Replacing the long-range repulsion in a 12-dot piece of the triangular lattice by a short-range lower bound

The dots, with one orbital each, lie on a triangular grid:

           1       2
 3   4   5   6   7   8
   9          10  11  12

The 18 nearest-neighbour bonds are 3–4–5–6–7–8, 10–11–12, 1–5, 1–6, 2–7, 2–8, 3–9, 4–9, 6–10, 7–10, 7–11, 8–11 and 8–12. The Hamiltonian is H = −t Σ hᵢⱼ + U Σ nᵢ↑nᵢ↓ + Σ Vᵢⱼnᵢnⱼ, where hᵢⱼ = Σσ (c†ᵢσ cⱼσ + h.c.) hops along a bond. Here t = 1 and U = 4, so energies are in units of t. The last sum has each pair of dots once. At r spacings apart, Vᵢⱼ is 1.6/r rounded to 0.01.

E₀ is the lowest energy of this finite extended Hubbard model with four electrons. How much of the repulsion can a short-range model keep, while staying below it as an operator?

Bounds are rounded outwards (lower ones down, upper ones up), and the uniform repulsion W is rounded down. Errors come from the printed numbers.

Up to one-body terms the repulsion is ½Σᵢⱼ Vᵢⱼnᵢnⱼ, with Vᵢᵢ = U. Some of its rows are:
dot 1: 4.00, 0.80, 0.60, 0.92, 1.60, 1.60, 0.92, 0.60, 0.60, 0.80, 0.60, 0.46
dot 2: 0.80, 4.00, 0.35, 0.44, 0.60, 0.92, 1.60, 1.60, 0.37, 0.80, 0.92, 0.80
dot 3: 0.60, 0.35, 4.00, 1.60, 0.80, 0.53, 0.40, 0.32, 1.60, 0.44, 0.35, 0.29
dot 4: 0.92, 0.44, 1.60, 4.00, 1.60, 0.80, 0.53, 0.40, 1.60, 0.60, 0.44, 0.35
dot 5: 1.60, 0.60, 0.80, 1.60, 4.00, 1.60, 0.80, 0.53, 0.92, 0.92, 0.60, 0.44
dot 6: 1.60, 0.92, 0.53, 0.80, 1.60, 4.00, 1.60, 0.80, 0.60, 1.60, 0.92, 0.60

Put xᵢ = nᵢ − ρᵢ, with ρ = (0.24, 0.2, 0.41, 0.42, 0.36, 0.27, 0.41, 0.44, 0.37, 0.22, 0.41, 0.25) rounded from the density of H's numerical ground state, so that Σxᵢ = 0; all eigenvalues below are on such neutral vectors. If V − W is positive semidefinite on them, dropping ½x·(V − W)x can only lower the energy. This is Onsager's argument, and it leaves the repulsion W and a one-body potential. The simpler model's ground state, tried in the full H, also gives an upper bound. A uniform on-site W can be as large as V's least eigenvalue, 1.790, whose charge pattern is (0.09, −0.16, 0.07, −0.24, 0.32, −0.56, 0.48, −0.06, 0.04, 0.22, −0.40, 0.19). With W = 1.79, the dropped term's mean in H's numerical ground state is spread over V's eigenvectors as follows.

eigenvalue v | ⟨x²⟩ along it | ½(v − 1.79)⟨x²⟩
1.790 | 0.3319 | 0.000
1.969 | 0.3485 | 0.031
2.022 | 0.3628 | 0.042
2.193 | 0.2693 | 0.054
2.286 | 0.2907 | 0.072
2.401 | 0.3645 | 0.111
2.614 | 0.3162 | 0.130
3.429 | 0.2182 | 0.179
3.638 | 0.2170 | 0.201
4.868 | 0.1457 | 0.224
7.064 | 0.0460 | 0.121

A small semidefinite program then chooses, for each of three ranges, a W that is positive semidefinite on neutral vectors and makes that mean nearly least, and V − W ⪰ 0 is checked exactly after rounding. The longest-ranged W is not shown. The table has each entry where some W isn't 0.

dot or pair | V | W on-site | W up to one bond
1 | 4.00 | 2.30 | 2.58
2 | 4.00 | 2.18 | 2.91
3 | 4.00 | 2.26 | 3.61
4 | 4.00 | 1.95 | 3.12
5 | 4.00 | 1.73 | 2.37
6 | 4.00 | 1.48 | 2.60
7 | 4.00 | 1.78 | 2.69
8 | 4.00 | 1.88 | 3.00
9 | 4.00 | 2.47 | 3.42
10 | 4.00 | 2.20 | 2.90
11 | 4.00 | 1.67 | 2.86
12 | 4.00 | 2.29 | 3.15
1–5 | 1.60 | 0 | 0.28
1–6 | 1.60 | 0 | 0.37
2–7 | 1.60 | 0 | 0.53
2–8 | 1.60 | 0 | 0.68
3–4 | 1.60 | 0 | 1.02
3–9 | 1.60 | 0 | 1.16
4–5 | 1.60 | 0 | 0.46
4–9 | 1.60 | 0 | 0.95
5–6 | 1.60 | 0 | 0.38
6–7 | 1.60 | 0 | 0.46
6–10 | 1.60 | 0 | 0.58
7–8 | 1.60 | 0 | 0.52
7–10 | 1.60 | 0 | 0.49
7–11 | 1.60 | 0 | 0.47
8–11 | 1.60 | 0 | 0.58
8–12 | 1.60 | 0 | 0.71
10–11 | 1.60 | 0 | 0.59
11–12 | 1.60 | 0 | 0.70

Each interacting model's energy is certified by Cholesky factorization in every spin sector, in about 2.1 s. The best determinant found, which breaks spin symmetry with |n↑ − n↓| up to 0.34, gives −6.053, which is 0.259 above the last row's upper bound. Errors are measured from that bound, as shares of this correlation energy.

W | largest eigenvalue of V − W | dropped term's mean in H's state | Σ⟨nᵢ↑nᵢ↓⟩ in the simpler model | E₀ ≥ | E₀ ≤ | lower bound's error
none (Hartree) | 7.06 | 3.771 | 0.35 | −10.389 | −5.840 | 1574%
uniform on-site | 5.27 | 1.165 | 0.22 | −7.568 | −6.201 | 485%
on-site | 5.01 | 0.874 | 0.21 | −7.261 | −6.217 | 366%
up to one bond | 2.29 | 0.216 | 0.17 | −6.536 | −6.305 | 86%
up to two bonds | 0.52 | 0.088 | 0.17 | −6.402 | −6.311 | 35%
all of V | 0.00 | 0.000 | 0.17 | −6.313 | −6.312 | –

Cutting V off in the fluctuations x, while keeping the one-body potential, isn't safe. Taking U alone or U and the bonds' Vᵢⱼ as W leaves least eigenvalues of −2.21 and −2.31 in V − W, and gives energies of about −4.334 and −6.098, both above E₀.